The quadrupole moment Θ_xx of sulfur trioxide from density matrices under an energy cap

Sulfur trioxide, SO₃, is trigonal planar, in the yz plane with one bond along z. It has S–O = 1.45 Å. Ĥ is the Coulomb Hamiltonian of 6 electrons (34 more are frozen) in 7 orbitals: 1e″⁴ 1a₂′² of Hartree–Fock (RHF) in cc-pVDZ, and the 4 virtual combinations closest to the STO-3G space. Its rounded integrals define a finite-basis problem, not the continuum one. Energies are in mEh, with totals counted from E(RHF) = −621.988 Eh. The Fock levels are 1e″ −557 (100% on O), 1a₂′ −530 (100% on O), 3a₂″ 77 (51% on S), 6a₁′ 246 (60% on O) and 6e′ 548 (57% on S). Percentages are uncertified weights of orbitals on sets of like atoms and, below, of vectors in excitations i → a of the RHF determinant (only the largest are listed).

ψ is the lowest of 136 ¹A₁ states (in C₂v), and A is the quadrupole moment Θ_xx, ½Σq(3x² − r²) over all charges q, about the centre of nuclear charge (in ea₀²). Operators are projected on these states. Enclose ⟨A⟩ in ψ by semidefinite programs over the 197 elements of the one- and two-electron density matrices, given the electron number N, the spin S and an upper bound U on the energy. Bounds are rounded outwards. Widths are taken from the printed bounds; other table entries, intermediate steps and diagnostics use unrounded values.

The one-electron matrix of A has the rounded eigenvalues 0.985, 1.873 (×2), 1.928, 2.543 (×2), 4.175, and the nuclei and frozen electrons add −12.731. Filling the unrounded ones from either end with 3 pairs gives A₋ = −3.28 ≤ A ≤ A₊ = 5.8. Shell by shell, RHF gives −12.731 (nuclei and frozen electrons) + 4×2.543 (1e″) + 2×4.175 (1a₂′) ≈ 5.79. Every state has ⟨O†O⟩ ≥ 0 for O ~ aa (D), a†a† (Q) and a†a (G), and ⟨O†O + OO†⟩ ≥ 0 for aaa (T1) and a†aa (T2). For O ~ a†a that keep its spin and spatial symmetry, the eigenstate ψ also obeys 3 Brillouin equations ⟨[Ĥ, O]⟩ = 0 (B) and, being the lowest, stability, ⟨[O†, [Ĥ, O]]⟩ ≥ 0 (St). So ⟨A⟩ lies between the extremes of A over all density matrices that pass these tests and have ⟨Ĥ⟩ ≤ U; no gap is needed. With U = −26.81, from full CI, verified dual solutions give these intervals, whose widths are in units of 0.0806, the distance from RHF's 5.7904 to the uncertified true 5.7098:
conditions | largest block | seconds | energy ≥ | ⟨A⟩ | width
D and occupations ≤ 2 | 10 | 0.27 | −870 | [−1.12, 5.80] | 86
DQ | 10 | 0.29 | −90 | [3.27, 5.79] | 31
DQG | 13 | 0.61 | −30.0 | [5.60, 5.75] | 1.9
DQG + B | 13 | 0.55 | −30.0 | [5.60, 5.75] | 1.9
DQG + T1 + T2 | 86 | 8.9 | −26.883 | [5.700, 5.718] | 0.22
DQG + T1 + T2 + B | 86 | 8.8 | −26.883 | [5.700, 5.718] | 0.22

B removes under 3% of the DQG width. It cannot raise the energy bound, since the relaxed set is closed under orbital rotations. T1 and T2 take the distance from that bound to U from 3.19 to 0.073, for which a square-root law predicts a width of 0.15×√(0.073/3.19) ≈ 0.023; it is 0.018. Keeping occupations between 0 and 2, DQG + B gives [5.51, 5.77] without D, [5.42, 5.76] without Q and [3.27, 5.79] without G.

On states of this N and S, with the squares O†O sorted by O's spin, the DQG certificates read, with rounded multipliers, A − 5.60 ⪰ 0.0155(U − Ĥ) + squares, whose mean in ψ includes 41% from singlet G, 19% from singlet D and 17% from singlet Q; and 5.75 − A ⪰ 0.00665(U − Ĥ) + squares, whose mean in ψ includes 39% from singlet G, 18% from singlet D and 17% from triplet G. DQG's extreme one-electron density matrices (uncertified) differ most in:
element | of A | at the minimum | in ψ | at the maximum
3a₂″ | 0.985 | 0.076 | 0.039 | 0.018
1e″ (one orbital) | 2.543 | 1.961 | 1.980 | 1.989
1a₂′ | 4.175 | 1.973 | 1.992 | 1.995
6e′ (one orbital) | 1.873 | 0.009 | 0.004 | 0.003
The minimum has a violated doublet T2 condition, led by a†(1e″) a(1e″) a(3a₂″). The maximum has a violated doublet T2 condition, led by a†(1e″) a(1e″) a(3a₂″).

Looser caps give these intervals, beside the extremes over genuine states under the same cap:
cap U | all ¹A₁ states (uncertified) | DQG | DQG + B | DQG + B + St
none | – | [−3.28, 5.80] | [−3.28, 5.80] | [−1.94, 5.80]
0 (RHF) | [5.40, 5.79] | [5.30, 5.80] | [5.30, 5.80] | [5.30, 5.80]
−25.9 (CISD) | [5.677, 5.737] | [5.59, 5.76] | [5.59, 5.76] | [5.59, 5.76]
−26.81 (full CI) | [5.7072, 5.7123] | [5.60, 5.75] | [5.60, 5.75] | [5.60, 5.75]

With no cap, B and St leave 85% of DQG's interval, and B alone 100%. The RHF value, 5.7904, is first excluded by DQ, and DQG + T1 + T2 proves that correlation in this space lowers ⟨A⟩ by 0.072 to 0.091 ea₀². ⟨A⟩ is positive, as DQ is the first to prove.